Temple's bound by hand for the lowest S level of charges −1, −2, +7 with masses 5, 1, ∞

Particles 1, 2 and 3 have charges −1, −2, +7 and masses 5, 1, ∞, and move in continuous space. With ħ = 1,
H = p₁²/10 + p₂²/2 − 7/r₁ − 14/r₂ + 2/r₁₂,
where r₁ and r₂ are measured from particle 3.
The S sector has L = 0 and even parity. Its continuum starts at E∞ = −122.5, the 1s energy of the pair (1, 3). Enclose its lowest level E₁ with a single exponential, relative to the binding energy B = E∞ − E₁.

Bounds are rounded outwards (lower ones down, upper ones up). Gaps and the final percentages come from the printed numbers.

The next level. Removing the positive term 2/r₁₂ lowers the first levels to −220.5 (1s1s) and −147 (1s2s), so, rounding down, E₂ ≥ −147. With no level in between, (H − E₁)(H + 147) ≥ 0, which is Temple's E₁ ≥ ⟨H⟩ − σ²/(−147 − ⟨H⟩) for a state with ⟨H⟩ < −147 and variance σ².

An uncorrelated function. Take φ = exp(−35r₁ − 13r₂), with θᵢ the angle at particle i:
Hφ/φ = −207 − 1/r₂ + 2/r₁₂.
Here ⟨1/r₂⟩ = 13 and ⟨1/r₁₂⟩ ≈ 11.3511, so ⟨H⟩ ≈ −207.0000 − 13.0000 + 22.7022 = −197.2978, which rounds up to −197.297. Also ⟨1/r₁₂²⟩ ≈ 229.220, ⟨1/r₂²⟩ = 338 and ⟨1/(r₂r₁₂)⟩ = 490945/2304. The covariances of 1/r₂ and 1/r₁₂ are
[169.00, 65.519; 65.519, 100.37].
Weighted by the coefficients in Hφ/φ, the diagonal gives 169 + 401 and the cross terms −262, so σ² ≈ 308. Subtracting 308/50.297 gives −203.43 ≤ E₁ ≤ −197.297.

A correlated function. Take φ = exp(−35r₁ − 14r₂ + 1.3r₁₂):
Hφ/φ = −221.514 + 0.44/r₁₂ + 9.1 cos θ₁ + 18.2 cos θ₂.
Here ⟨1/r₁₂⟩ ≈ 10.969, ⟨cos θ₁⟩ ≈ 0.35055 and ⟨cos θ₂⟩ ≈ 0.87637, so ⟨H⟩ ≈ −221.5140 + 4.8264 + 3.1900 + 15.9499 = −197.5477, which rounds up to −197.547. The covariances of 1/r₁₂, cos θ₁ and cos θ₂ are
[91.60, −0.4103, −1.026; −0.4103, 0.2944, −0.02931; −1.026, −0.02931, 0.05852].
Weighted by the coefficients in Hφ/φ, the diagonal gives 17.7 + 24.4 + 19.4 and the cross terms −29.4, so σ² ≈ 32.1. Subtracting 32.1/50.547 gives −198.183 ≤ E₁ ≤ −197.547.

For scale, a separate calculation with 91 Hylleraas terms gives −197.65619 ≤ E₁ ≤ −197.65601, whose upper end gives B ≈ 75.2. These are several choices of exp(−αr₁ − βr₂ + γr₁₂), some tuned on a coarse grid:
choice | α, β, γ | E₁ ≤ | σ² | E₁ ≥ | gap/B
hydrogenic | 35, 14, 0 | −196.418 | 446.5 | −205.46 | 0.12
tuned for ⟨H⟩ at γ = 0 | 34.5, 12.5, 0 | −197.416 | 360 | −204.56 | 0.095
tuned for Temple at γ = 0 | 35, 13, 0 | −197.297 | 308 | −203.43 | 0.082
tuned for ⟨H⟩ | 34.5, 13, 0.6 | −197.574 | 145.9 | −200.46 | 0.038
tuned for Temple | 35, 14, 1.3 | −197.547 | 32.1 | −198.183 | 0.0085
exact cusps | 35, 14, 5/3 | −197.499 | 55.15 | −198.592 | 0.015

One more term, ψ = (1 + t f) exp(−35r₁ − 14r₂ + 1.3r₁₂), with t chosen for the lower bound:
f | t | E₁ ≤ | σ² | E₁ ≥ | gap/B
r₁₂² | −1 | −197.4717 | 31.715 | −198.101 | 0.0084
r₁r₂ cos θ₃ | 4.8 | −197.596 | 16.0 | −197.913 | 0.0042
r₂ | 0.08 | −197.563 | 30.4 | −198.165 | 0.0080
r₂² | 1.5 | −197.569 | 28.74 | −198.138 | 0.0076
The table leaves out f = r₁₂, (r₁ − r₂)², r₁r₂, r₁ and (r₁₂ − r₂), each of which removes under 3% of the lower bound's error. For f = r₁r₂ cos θ₃, in Lehmann's form, E₁ ≥ −147 + ‖(H + 147)ψ‖²/⟨ψ|H + 147|ψ⟩ ≈ −147 − (2587.13 − 5.52939t + 0.464907t²)/(50.5476 + 0.00207361t − 0.00231261t²), which at t = 4.8 is at least −197.913.

Measured from −197.65601, that function's upper bound is 0.080% of B higher and its lower bound 0.34% lower, against 30% without repulsion.